Raising a lower bound with batches of operators: 3 electrons in 6 orbitals of BeSi⁺ at 2.35 Å

BeSi⁺, with its nuclei 2.35 Å apart along z. We keep 3 electrons in 6 localized ROHF/cc-pVDZ orbitals of the doublet, and freeze the other 14. Filled in the mean field: 1 = σ(Be–Si). Half filled: 2 = px(Si). Empty: 3 = sp(Be), 4 = py(Be), 5 = px(Be), 6 = σ*(Be–Si).

Let a_p and b_p remove an up and a down electron from orbital p, and E_pq = a_p†a_q + b_p†b_q. Then H = Σ h_pq E_pq + ½ Σ (pq|rs) (E_pq E_rs − δ_qr E_ps) is defined by these rounded integrals, with h_pq = h_qp and (pq|rs) = (qp|rs) = (rs|pq). Any others are set to zero. That can drop small repulsion integrals, apart from their mean field, which we add to h. With that and the rounding, this H is only a model of the active space. Energies are in millihartree.
h11 = −1296, h22 = −1042, h33 = −908, h44 = −946, h55 = −919, h66 = −905, h13 = 85, h16 = 22, h25 = −29, h36 = −72
(11|11) = 393, (11|22) = 281, (11|33) = 315, (11|44) = 330, (11|55) = 321, (11|66) = 324, (22|22) = 348, (22|33) = 197, (22|44) = 207, (22|55) = 230, (22|66) = 312, (33|33) = 407, (33|44) = 338, (33|55) = 324, (33|66) = 238, (44|44) = 372, (44|55) = 319, (44|66) = 252, (55|55) = 342, (55|66) = 260, (66|66) = 345
(12|12) = 22, (13|13) = 45, (14|14) = 53, (15|15) = 43, (16|16) = 65, (23|23) = 4, (24|24) = 2, (25|25) = 34, (26|26) = 18, (34|34) = 23, (35|35) = 22, (36|36) = 9, (45|45) = 18, (46|46) = 24, (56|56) = 25
(11|13) = −51, (11|16) = 21, (11|25) = 25, (11|36) = −23, (22|13) = −36, (22|16) = −48, (22|25) = −42, (22|36) = −12, (33|13) = 26, (33|16) = 58, (33|25) = 43, (33|36) = −3, (44|13) = −3, (44|16) = 66, (44|25) = 43, (44|36) = −9, (55|13) = −3, (55|16) = 53, (55|25) = 41, (55|36) = −8, (66|13) = −40, (66|16) = −35, (66|25) = −18, (66|36) = −15
(12|15) = 20, (12|23) = −3, (12|26) = −9, (12|56) = 18, (13|16) = 6, (13|25) = 4, (13|36) = 16, (14|34) = 10, (14|46) = 34, (15|23) = −2, (15|26) = 8, (15|35) = 11, (15|56) = 30, (16|25) = 38, (16|36) = −4, (23|35) = 4, (24|45) = 6, (26|35) = 3, (34|46) = 7, (35|56) = 7

E₀ is the lowest energy of this finite-basis H for 3 electrons with total spin 1/2. ⟨H⟩ is linear in the moments γ_pq = ⟨E_pq⟩ and Γ(pq|rs) = ⟨E_pq E_rs⟩ − δ_qr γ_ps, the spin-free one- and two-electron reduced density matrices (RDMs). As H is real, we can take the state to be real, with γ_pq = γ_qp and Γ(pq|rs) = Γ(rs|pq) = Γ(qp|sr). Minimizing ⟨H⟩ over all values of the moments that meet a chosen set of necessary conditions is a semidefinite program, and gives a lower bound (the variational 2-RDM method, or bootstrap).

Our operators are the excitations E_pq, the triplet excitations M_pq = √6 b_p†a_q, the singlet pairs S_pq = b_q a_p + b_p a_q, the triplet pairs T_pq = √6 a_q a_p, the hole pairs S† and T†, and c_p = √2 a_p and c†. The square roots only clear fractions. Averaging a state over all directions of its spin leaves γ and Γ unchanged, so we always do so, for trial states too. Then γ and Γ determine the averages of our operators' products.

The N-representability conditions that we impose are:
- Sum rules, two for the number of electrons and one for the total spin: Σ γ_pp = 3, Σ_r Γ(pq|rr) = 2γ_pq and Σ Γ(pq|qp) = 0.
- Box bounds: 0 ≤ γ_pp ≤ 2, 0 ≤ Γ(pp|qq) ≤ 4, and any other γ is within ±1 and Γ within ±2.
- ⟨A†A⟩ ≥ 0 for each single operator A above.
- The square O†O has ⟨O†O⟩ ≥ 0 for every real combination O of the operators in a chosen basis, so that their moment matrix ⟨A†B⟩ is positive semidefinite. It has a block for each type of operator, and the constant 1 counts as type E. Complete blocks give the P (S, T), Q (S†, T†) and G (E, M) conditions.

This H is small enough to diagonalize, so we do that first. To make a trial state, we take the main kets of the exact lowest state, and optimize and round their amplitudes. This trial state, which we don't normalize, gives an upper bound. In its kets, pq creates the singlet pair a_p†b_q† + a_q†b_p†, pp creates a_p†b_p†, and a lone p creates a_p†.
ψ = 100|11 2⟩ − 9|44 2⟩ − 8|16 5⟩ − 8|33 2⟩ − 8|66 2⟩ − 7|55 2⟩ + 4|11 5⟩ + 4|22 5⟩ − 3|15 6⟩ − 3|23 1⟩ − 3|36 2⟩ + 2|13 2⟩ − 2|13 5⟩ − 2|26 1⟩
Its energy is U ≈ −2723.696, and its correlation energy, counted from its first ket, is 23. The orbitals hold 1.93, 0.99, 0.02, 0.02, 0.02 and 0.02 electrons. By the gap we mean U minus the lower bound, and by a gain or loss a rise or fall of the lower bound. We also solve with complete blocks beforehand, and use that bound and E₀ to judge our progress and decide when to stop.

We start with these operators in the basis:
Complete blocks: M, S†
The bound is then −3097.

For a large molecule, one solve for each operator is too slow, so here we add batches of up to 7. A candidate is an operator or small group that would give its block a negative eigenvalue at the minimizer, and its square is that of the lowest eigenvector. In each round we shortlist up to 80 candidates, by cheap estimates that use ψ. Choices are made before rounding, and ties or very near ties are broken arbitrarily. Gains, losses and computed bounds follow from the rounded gaps, so a very small gain or loss shows as zero. Moments, matrix entries, weights and other diagnostics are each rounded from unrounded values, so they can disagree in the last digits, or show as zero when small. Numbers are computed in floating point unless they are called proved. Proved bounds are rounded outwards, and the windows between them come from the printed numbers, as do percentages. By the minimizer we mean the optimal moments, taken near their analytic centre if they aren't unique.

If a square averages to −v at the minimizer, forcing it up to zero should raise the bound by about kv²/2, where k is its stiffness. A new operator often gains more than that, since it allows other squares too. One extra solve gives the stiffness of every square: 1/k = gᵀ(∇²Φ)⁻¹g, where g is the gradient of that average with respect to the independent moments, and Φ = −μ Σ log det is the interior-point solver's barrier, summed over the blocks and scalar inequalities, at the central path's point with μ = gap/200.

Candidates can overlap, if they push the minimizer the same way. With C_ij = g_iᵀ(∇²Φ)⁻¹g_j, the overlap of two is C_ij/√(C_ii C_jj), and a batch's joint estimate is the maximum of w·v − wᵀCw/2 over weights w ≥ 0. We fill batches in several ways: by violation per operator, by estimate per operator, by whatever adds most to the joint estimate per operator, and by estimate within each of the two most promising blocks, if that gives a full batch that is new. To offset the factors √6, we divide the violations in blocks M, T and T† by 3 before comparing them. We then solve again for each batch and keep the best. The gains of single candidates and pairs are shown only for comparison, and the pairs are mostly those with the lowest and highest overlaps.

The dual solution is a certificate: it writes ⟨H⟩ as the bound plus nonnegative terms, such as weighted squares. A term's slack is its value in ψ, so the slacks add up to the gap and show where the bound, or ψ, falls short. In a tight certificate, an operator's square can therefore have a large weight only if the operator nearly annihilates ψ. A certificate's split into squares isn't unique, so squares that we quote in different places can come from different splits.

Round 1. The gap is 373.
Slack in each block or other part of the certificate, leaving out any that rounds to zero: single operators 2, M 278, S† 93.
Terms with most slack, taking at most one from each block: the square of S33† + 0.93 S11† + 0.92 S66† + 0.84 S44† + … with weight 8.9 has 93; the square of M25 + 0.67 M61 + 0.45 M31 − 0.39 M11 + … with weight 21 has 92.
The off-diagonal moments that lower the minimizer's energy most, relative to ψ, are Γ(16|22) = 1.34 (0.02 in ψ; coefficient −96 in ⟨H⟩, counting every term with this moment), Γ(16|33) = −0.98 (0.00 in ψ; coefficient 116 in ⟨H⟩), Γ(16|52) = −1.06 (0.01 in ψ; coefficient 76 in ⟨H⟩) and Γ(13|66) = 0.88 (0.00 in ψ; coefficient −80 in ⟨H⟩).
The candidates in any of the batches:
add | lowest eigenvector of the enlarged matrix | eigenvalue −v | eigenvector's square in ψ | k | kv²/2 | gain
E16, E22, E33, E61 | 0.5 E22 − 0.5 E16 − 0.5 E61 − 0.4 E33 | −2.3 | 0.68 | 78 | 206 | 97
S13, S16 | 0.7 S16 − 0.7 S13 | −0.50 | 0.005 | 360 | 45 | 26
T12, T26 | 0.7 T26 + 0.7 T12 | −2.4 | 1.4 | 40 | 115 | 54
T12, T26, T56 | 0.6 T26 + 0.6 T12 − 0.5 T56 | −3.4 | 0.95 | 35 | 202 | 89
T13, T16 | 0.7 T13 − 0.7 T16 | −1.4 | <0.01 | 42 | 41 | 23
Some pairs of them:
one | other | overlap | gain from both
E16, E22, E33, E61 | T12, T26 | 0.61 | 99
E16, E22, E33, E61 | T12, T26, T56 | 0.34 | 128
T12, T26 | T13, T16 | −0.09 | 80
T12, T26, T56 | T13, T16 | −0.14 | 122
The batches:
filled by | candidates | sum of estimates | joint estimate | gain
most violated | E16, E22, E33, E61; T12, T26 | 321 | 207 | 99
highest estimates | T12, T26, T56; E16, E22, E33, E61 | 408 | 299 | 128
best joint estimate | T12, T26, T56; T13, T16; S13, S16 | 288 | 310 | 145
We keep S13, S16, T12, T13, T16, T26 and T56. Since S16 takes an electron from the nearly empty σ*(Be–Si), it nearly annihilates ψ, and its square averages to only 0.017 there. The new certificate has S16 in the square of S16 − 0.79 S13, with weight 50.

Round 2. The gap is 227.5.
Terms with most slack: the square of S11† + 0.89 S22† + 0.76 S44† + 0.72 S55† + … with weight 7.5 has 48; the square of M25 + 0.93 M22 + 0.57 M66 + 0.55 M33 + … with weight 15 has 45.
The candidates in any of the batches:
add | eigenvector | −v | in ψ | k | kv²/2 | gain
S11, S33, S44, S55 | 0.6 S44 + 0.5 S33 + 0.4 S55 + 0.3 S16 + … | −1.6 | 0.10 | 98 | 125 | 80.7
S22, S55 | 0.7 S22 + 0.7 S55 − 0.03 S16 + … | −0.70 | 0.012 | 140 | 34 | 18.8
S25 | 0.6 S16 + 0.6 S25 − 0.4 S13 | −0.15 | 0.002 | 160 | 1.8 | 3.0
S33 | 0.8 S33 + 0.4 S16 + 0.4 S13 | −0.34 | 0.013 | 110 | 6.4 | 8.2
S36 | 0.6 S13 − 0.6 S16 + 0.5 S36 | −0.11 | 0.003 | 610 | 3.7 | 6.6
S44 | 0.8 S44 + 0.5 S13 + 0.4 S16 | −0.59 | 0.014 | 95 | 17 | 11.4
S66 | 0.7 S66 − 0.7 S16 + 0.05 S13 | −0.46 | 0.023 | 180 | 19 | 16.8
T15 | 0.7 T15 − 0.7 T12 + 0.3 T56 + … | −0.72 | 1.1 | 17 | 4.4 | 7.8
T23 | 0.7 T23 + 0.5 T12 + 0.4 T56 − 0.2 T26 | −1.3 | 0.86 | 16 | 14 | 11.4
T35 | 0.8 T35 + 0.5 T12 + 0.2 T56 − 0.08 T26 | −0.72 | 0.72 | 21 | 5.4 | 9.8
Some pairs of them:
one | other | overlap | gain from both
S33 | S36 | 0.29 | 11.3
S33 | S44 | −0.22 | 28.9
T23 | T35 | 0.45 | 22.2
The batches:
filled by | candidates | sum of estimates | joint estimate | gain
most violated | S44; S66; T23; S22, S55; S33; T15 | 94.8 | 86 | 94.9
highest estimates | S11, S33, S44, S55; S66; T23; T35 | 163.4 | 158 | 100.2
best joint estimate | S11, S33, S44, S55; S66; T23; T15 | 162.4 | 159 | 94.2
block S only | S11, S33, S44, S55; S66; S36; S25 | 149.5 | 148 | 99.4
We keep S11, S33, S44, S55, S66, T23 and T35.

Round 3. The gap is 127.3.
The candidates in any of the batches:
add | eigenvector | −v | in ψ | k | kv²/2 | gain
E16, E22, E25, E52 | 0.6 E25 − 0.5 E22 + 0.5 E16 + 0.4 E52 | −0.65 | 0.38 | 260 | 55 | 39.8
S22 | 0.7 S22 + 0.5 S55 + 0.4 S66 + 0.2 S11 + … | −0.86 | 0.044 | 120 | 44 | 24.8
S25 | 0.7 S25 + 0.6 S55 + 0.3 S13 − 0.3 S44 + … | −0.28 | 0.023 | 130 | 5.1 | 6.9
S36 | 0.7 S36 + 0.5 S55 + 0.2 S13 + 0.2 S16 + … | −0.23 | 0.022 | 97 | 2.6 | 4.5
T14, T46 | 0.7 T14 − 0.7 T46 | −0.40 | 0 | 33 | 2.6 | 3.2
Some pairs of them:
one | other | overlap | gain from both
E16, E22, E25, E52 | S22 | 0.12 | 49.2
S22 | S25 | 0.48 | 53.0
S25 | S36 | 0.20 | 10.4
S36 | T14, T46 | −0.09 | 8.6
The batches:
filled by | candidates | sum of estimates | joint estimate | gain
most violated | S22; S25; S36; E16, E22, E25, E52 | 106.7 | 89 | 69.3
highest estimates | S22; E16, E22, E25, E52; S25; S36 | 106.7 | 89 | 69.3
best joint estimate | S22; E16, E22, E25, E52; T14, T46 | 101.6 | 93 | 50.4
We keep E16, E22, E25, E52, S22, S25 and S36.

Round 4. The gap is 58.0.
Terms with most slack: the square of E16 − 0.43 E22 + 0.42 E25 + 0.27 E52 with weight 52 has 11; the square of T26 − 0.42 T56 + 0.23 T12 + 0.06 T35 + … with weight 55 has 8.
Off the diagonal, the energy is lowered most by Γ(16|44) = −0.35 (0.00 in ψ; coefficient 132 in ⟨H⟩), Γ(16|22) = 0.32 (0.02 in ψ; coefficient −96 in ⟨H⟩), Γ(25|44) = −0.26 (0.00 in ψ; coefficient 86 in ⟨H⟩) and Γ(16|33) = −0.14 (0.00 in ψ; coefficient 116 in ⟨H⟩).
The candidates in any of the batches:
add | eigenvector | −v | in ψ | k | kv²/2 | gain
1 | 0.7 E16 − 0.5 E22 + 0.2 E52 + 0.4 + … | −0.22 | 0.027 | 1400 | 34 | 21.9
E11 | 0.7 E16 − 0.6 E22 + 0.3 E11 + 0.1 E52 + … | −0.24 | 0.022 | 430 | 12 | 15.0
E13 | 0.8 E13 + 0.4 E16 − 0.4 E22 + 0.2 E52 + … | −0.11 | 0.12 | 220 | 1.3 | 1.6
E13, E33, E55 | 0.6 E13 + 0.5 E16 − 0.3 E22 + 0.3 E33 + … | −0.18 | 0.12 | 190 | 3.1 | 5.2
E33 | 0.7 E16 + 0.5 E33 − 0.3 E22 + 0.3 E25 + … | −0.10 | 0.10 | 300 | 1.5 | 3.2
E44 | 0.6 E16 + 0.6 E44 + 0.4 E25 − 0.3 E22 + … | −0.38 | 0.11 | 140 | 10 | 12.4
E61 | 0.8 E16 − 0.4 E22 + 0.4 E25 + 0.3 E61 + … | −0.12 | 0.20 | 1400 | 10 | 7.0
E66 | 0.8 E16 + 0.4 E25 − 0.3 E22 − 0.2 E66 + … | −0.020 | 0.12 | 3600 | 0.7 | 1.2
S14, S46 | 0.7 S14 + 0.7 S46 | −0.22 | 0 | 230 | 5.6 | 6.6
T14, T46 | 0.9 T46 − 0.5 T14 | −0.25 | 0 | 59 | 1.8 | 2.3
T15 | 0.7 T15 − 0.5 T26 + 0.4 T35 − 0.2 T12 + … | −0.15 | 0.18 | 75 | 0.8 | 1.9
T24, T45 | 0.7 T24 − 0.7 T45 | −0.33 | 0.012 | 62 | 3.4 | 3.7
T25 | 0.9 T25 + 0.5 T16 − 0.08 T13 | −0.070 | 0.011 | 25 | 0.1 | 0.3
T36 | 0.9 T36 − 0.5 T13 + 0.03 T16 | −0.14 | 0.001 | 97 | 1.0 | 1.8
Some pairs of them:
one | other | overlap | gain from both
1 | E11 | 0.78 | 22.0
E13, E33, E55 | E44 | −0.48 | 33.0
E33 | T36 | 0.87 | 3.4
E44 | E66 | 0.12 | 12.8
The batches:
filled by | candidates | sum of estimates | joint estimate | gain
most violated | E44; E11; 1; E61; E13; S14, S46 | 72.9 | 56 | 39.1
highest estimates | 1; E11; E61; E44; S14, S46; E33 | 73.1 | 56 | 39.5
best joint estimate | 1; E44; E61; E66; E13, E33, E55 | 57.8 | 65 | 45.1
block E only | 1; E11; E61; E44; E33; E13; E66 | 69.5 | 61 | 45.1
block T only | T24, T45; T36; T14, T46; T15; T25 | 7.1 | 6.7 | 10.9
We keep the constant, E13, E33, E44, E55, E61 and E66. To see why E16 and E61 go together, note that E16|66 2⟩ = E61|11 2⟩. These kets have amplitudes −8 and 100 in ψ, so they cancel in E16 + 0.08 E61. Its square averages to 0.018 in ψ, against 0.030 for E16 alone. The new certificate has E61 in the square of E16 − 0.49 E22 + 0.47 E25 + 0.18 E61 + …, with weight 91, and its cross terms with E61 supply −16 of the coefficient −96 of Γ(16|22) in ⟨H⟩.

Round 5. The gap is 12.86.
Slack by part: single operators 1.6, E 3.8, M 4.5, S 1.2, S† 1.1, T 0.7.
Terms with most slack: the square of E16 + 0.57 E25 − 0.52 E22 + 0.45 E44 + … with weight 72 has 3.2; the square of M16 − 0.87 M25 + 0.56 M11 − 0.47 M55 + … with weight 18 has 1.5; the square of S55 + 0.98 S16 + 0.95 S44 + 0.85 S33 + … with weight 18 has 1.0.
The candidates in any of the batches:
add | eigenvector | −v | in ψ | k | kv²/2 | gain
E12, E15 | 0.9 E12 + 0.5 E15 | −0.028 | 0.028 | 660 | 0.26 | 0.59
E12, E56 | 0.8 E12 + 0.6 E56 | −0.054 | 0.022 | 190 | 0.28 | 0.53
E12, E62, E65 | 0.7 E12 + 0.6 E65 − 0.2 E62 | −0.077 | 0.033 | 810 | 2.4 | 2.61
E31 | 0.8 E13 − 0.3 E22 + 0.3 E16 + 0.1 E31 + … | −0.022 | 0.013 | 4100 | 1.0 | 1.47
S12, S26, S56 | 0.8 S56 − 0.6 S26 + 0.3 S12 | −0.10 | 0.037 | 410 | 2.1 | 2.48
S12, S56 | S56 + 0.3 S12 | −0.062 | 0.021 | 560 | 1.1 | 1.11
T15 | 0.7 T15 + 0.5 T26 + 0.4 T23 + 0.2 T56 + … | −0.13 | 0.023 | 200 | 1.7 | 2.55
T25 | 0.8 T25 + 0.5 T16 + 0.3 T13 | −0.15 | 0.012 | 33 | 0.37 | 0.71
Some pairs of them:
one | other | overlap | gain from both
E12, E15 | T15 | −0.26 | 2.85
E12, E56 | T25 | 0.89 | 0.71
E12, E62, E65 | T15 | 0.59 | 3.17
The batches:
filled by | candidates | sum of estimates | joint estimate | gain
most violated | T25; T15; S12, S26, S56; E12, E56 | 4.45 | 3.4 | 4.77
highest estimates | T15; E31; E12, E62, E65; S12, S56 | 6.2 | 3.8 | 4.84
best joint estimate | T15; E31; S12, S26, S56; E12, E15 | 5.06 | 4.7 | 6.29
We keep E12, E15, E31, S12, S26, S56 and T15.

Round 6. The gap is 6.57.
Terms with most slack: the square of E16 + 0.53 E25 − 0.5 E22 + 0.43 + … with weight 101 has 1.4; the square of M15 − 0.42 M65 − 0.24 M35 − 0.23 M26 + … with weight 37 has 0.7; the square of S26 − 0.27 S56 − 0.15 S12 with weight 48 has 0.6.
Off the diagonal, the energy is lowered most by Γ(16|25) = −0.17 (−0.12 in ψ; coefficient 76 in ⟨H⟩), γ36 = 0.035 (0.013 in ψ; coefficient −144 in ⟨H⟩), Γ(25|44) = −0.027 (0.000 in ψ; coefficient 86 in ⟨H⟩) and Γ(12|65) = −0.06 (−0.01 in ψ; coefficient 36 in ⟨H⟩).
The candidates in any of the batches:
add | eigenvector | −v | in ψ | k | kv²/2 | gain
E21 | 0.7 E12 + 0.7 E15 + 0.07 E21 | −0.0051 | 0.027 | 13000 | 0.17 | 0.16
E23 | 0.7 E15 − 0.6 E23 + 0.2 E12 | −0.052 | 0.019 | 210 | 0.28 | 0.33
E26 | 0.8 E15 − 0.6 E26 + 0.2 E12 | −0.054 | 0.020 | 230 | 0.34 | 0.36
E32 | 0.8 E12 + 0.6 E15 − 0.08 E32 | −0.0064 | 0.029 | 3300 | 0.07 | 0.13
E51 | 0.8 E15 + 0.6 E12 + 0.09 E51 | −0.013 | 0.015 | 9300 | 0.79 | 0.46
E53 | 0.8 E12 + 0.6 E53 + 0.3 E15 | −0.038 | 0.023 | 330 | 0.24 | 0.41
E56 | 0.8 E12 + 0.6 E56 + 0.2 E15 | −0.035 | 0.023 | 290 | 0.18 | 0.37
E62 | 0.8 E12 + 0.6 E15 − 0.09 E62 | −0.0079 | 0.030 | 3700 | 0.12 | 0.18
E65 | 0.7 E12 + 0.6 E15 + 0.4 E65 | −0.012 | 0.021 | 2500 | 0.18 | 0.25
S15 | 0.7 S15 + 0.5 S56 + 0.4 S26 + … | −0.028 | 0.0037 | 1300 | 0.51 | 0.88
S23 | 0.8 S23 − 0.6 S26 − 0.05 S12 | −0.034 | 0.0028 | 110 | 0.06 | 0.07
S35 | 0.7 S35 + 0.7 S56 − 0.2 S26 + 0.1 S12 | −0.013 | 0.0032 | 1200 | 0.10 | 0.17
T25 | 0.8 T25 + 0.5 T16 + 0.4 T13 | −0.16 | 0.012 | 41 | 0.52 | 0.47
Some pairs of them:
one | other | overlap | gain from both
E23 | S35 | 0.06 | 0.42
E26 | T25 | 0.86 | 0.47
E53 | S23 | −0.21 | 0.50
E56 | T25 | 0.84 | 0.47
The batches:
filled by | candidates | sum of estimates | joint estimate | gain
most violated | T25; E26; E23; E53; E56; S23; S15 | 2.13 | 0.90 | 1.62
highest estimates | E51; T25; S15; E26; E23; E53; E56 | 2.86 | 1.7 | 1.87
best joint estimate | E51; T25; S15; E62; S23; S35; E32 | 2.17 | 2.1 | 2.56
block E only | E51; E26; E23; E53; E56; E21; E65 | 2.18 | 1.4 | 1.47
We keep E32, E51, E62, S15, S23, S35 and T25. Note that E15|55 2⟩ = E51|11 2⟩. These kets have amplitudes −7 and 100 in ψ, so they cancel in E15 + 0.07 E51. Its square averages to 0.0023 in ψ, against 0.012 for E15 alone. The new certificate has E51 in the square of E12 + 0.89 E15 + 0.1 E51 − 0.09 E62 + …, with weight 22.

Round 7. The gap is 4.01.
Slack by part: E 1.55, M 0.77, S 0.91, S† 0.26, T 0.52.
Terms with most slack: the square of E16 + 0.51 E25 − 0.44 E22 + 0.4 + … with weight 120 has 0.8; the square of S26 + 0.26 S15 − 0.15 S56 − 0.12 S12 + … with weight 48 has 0.5.
The candidates in any of the batches:
add | eigenvector | −v | in ψ | k | kv²/2 | gain
E21 | 0.8 E15 + 0.6 E12 + 0.08 E51 + 0.06 E21 + … | −0.0034 | 0.014 | 25000 | 0.14 | 0.13
E21, E23, E65 | 0.7 E23 − 0.5 E65 − 0.3 E15 − 0.3 E12 + … | −0.017 | 0.011 | 720 | 0.10 | 0.32
E23, E26, E65 | 0.7 E23 − 0.6 E65 − 0.3 E12 − 0.2 E26 + … | −0.011 | 0.012 | 670 | 0.04 | 0.13
E35 | 0.8 E12 + 0.6 E15 + 0.2 E35 + 0.07 E51 + … | −0.00064 | 0.019 | 27000 | 0.01 | 0.02
E53 | 0.7 E12 + 0.7 E15 + 0.08 E53 + 0.07 E51 + … | −0.00016 | 0.018 | 56000 | <0.01 | 0.01
E56 | 0.7 E12 + 0.6 E15 + 0.2 E56 − 0.07 E62 + … | −0.0019 | 0.018 | 16000 | 0.03 | 0.07
E63 | 0.6 E16 + 0.4 E25 − 0.3 E22 − 0.09 E63 + … | −0.000058 | 0.0047 | 61000 | <0.01 | 0.00
E65 | 0.8 E12 + 0.6 E15 + 0.2 E65 − 0.07 E62 + … | −0.0010 | 0.017 | 21000 | 0.01 | 0.04
S24, S45 | 0.8 S45 + 0.6 S24 | −0.0079 | 0.0030 | 1400 | 0.04 | 0.12
T36 | 0.7 T36 − 0.7 T25 − 0.07 T16 − 0.06 T13 | −0.045 | 0.0092 | 140 | 0.14 | 0.12
Some pairs of them:
one | other | overlap | gain from both
E21, E23, E65 | T36 | 0.82 | 0.33
E23, E26, E65 | T36 | 0.90 | 0.17
E35 | E63 | −0.31 | 0.03
The batches:
filled by | candidates | sum of estimates | joint estimate | gain
most violated | T36; E21, E23, E65; S24, S45; E56 | 0.31 | 0.18 | 0.42
highest estimates | E21; T36; E56; S24, S45; E65; E35 | 0.37 | 0.30 | 0.38
best joint estimate | E21; T36; E63; E65; S24, S45; E35 | 0.34 | 0.32 | 0.39
block E only | E21; E56; E23, E26, E65; E35; E53 | 0.22 | 0.20 | 0.45
We keep E21, E23, E26, E35, E53, E56 and E65. Note that E23|23 1⟩ = −2 E21|11 2⟩ and E23|13 2⟩ = E21|11 2⟩. In ψ, |23 1⟩, |13 2⟩ and |11 2⟩ have amplitudes −3, 2 and 100, so they cancel in E23 − 0.08 E21. Its square averages to 0.0079 in ψ, against 0.014 for E23 alone.

With 49 operators added, the bound is −2727.26 and the gap is 3.56. We stop here, because little is left to gain in this way.

To judge what completing one block would gain, we can add up kv²/2 over the negative eigenvectors that it would have at the last minimizer:
block | lowest eigenvalue | Σ kv²/2 | gain
E | −0.0019 | 0.01 | 0.04
S | −0.0075 | 0.04 | 0.15
T | −0.0067 | 0.04 | 0.12
T† | 0.088 | 0 | 0.00
Completing every block, which gives all of P, Q and G, would leave a gap of 3.30. Adding the T1 and T2 conditions as well, ⟨O†O + OO†⟩ ≥ 0 for every cubic O, would leave 0.676.

The sum-of-squares certificate for the conditions that we chose, rounded to rational numbers and verified in exact arithmetic, proves E₀ ≥ −2727.26. These are some of its main squares:
weight | operator | slack
140 | E16 + 0.49 E25 − 0.41 E22 + 0.38 + … | 0.64
56 | S44 + 0.26 S16 + 0.18 S33 − 0.15 S13 + … | 0.02
37 | M13 − 0.42 M16 + 0.19 M11 − 0.19 M63 + … | 0.12
36 | M14 − 0.3 M34 − 0.27 M43 − 0.24 M64 + … | 0.06
36 | M15 − 0.23 M23 − 0.09 M62 − 0.08 M35 + … | 0.15
17 | S11† + 0.23 S22† + 0.13 S25† + 0.09 S66† + … | 0.20
Note that E22|11 2⟩ = |11 2⟩. So this ket of ψ is annihilated by E22 − 1. Its square averages to 0.013 in ψ, against 1.0 for E22 alone.

With the trial state, we have proved −2727.26 ≤ E₀ ≤ −2723.69, a window of 3.57, or 16% of ψ's correlation energy. Our earlier diagonalization gave E₀ ≈ −2724.06, so the lower bound is off by 3.20 and the upper by 0.37.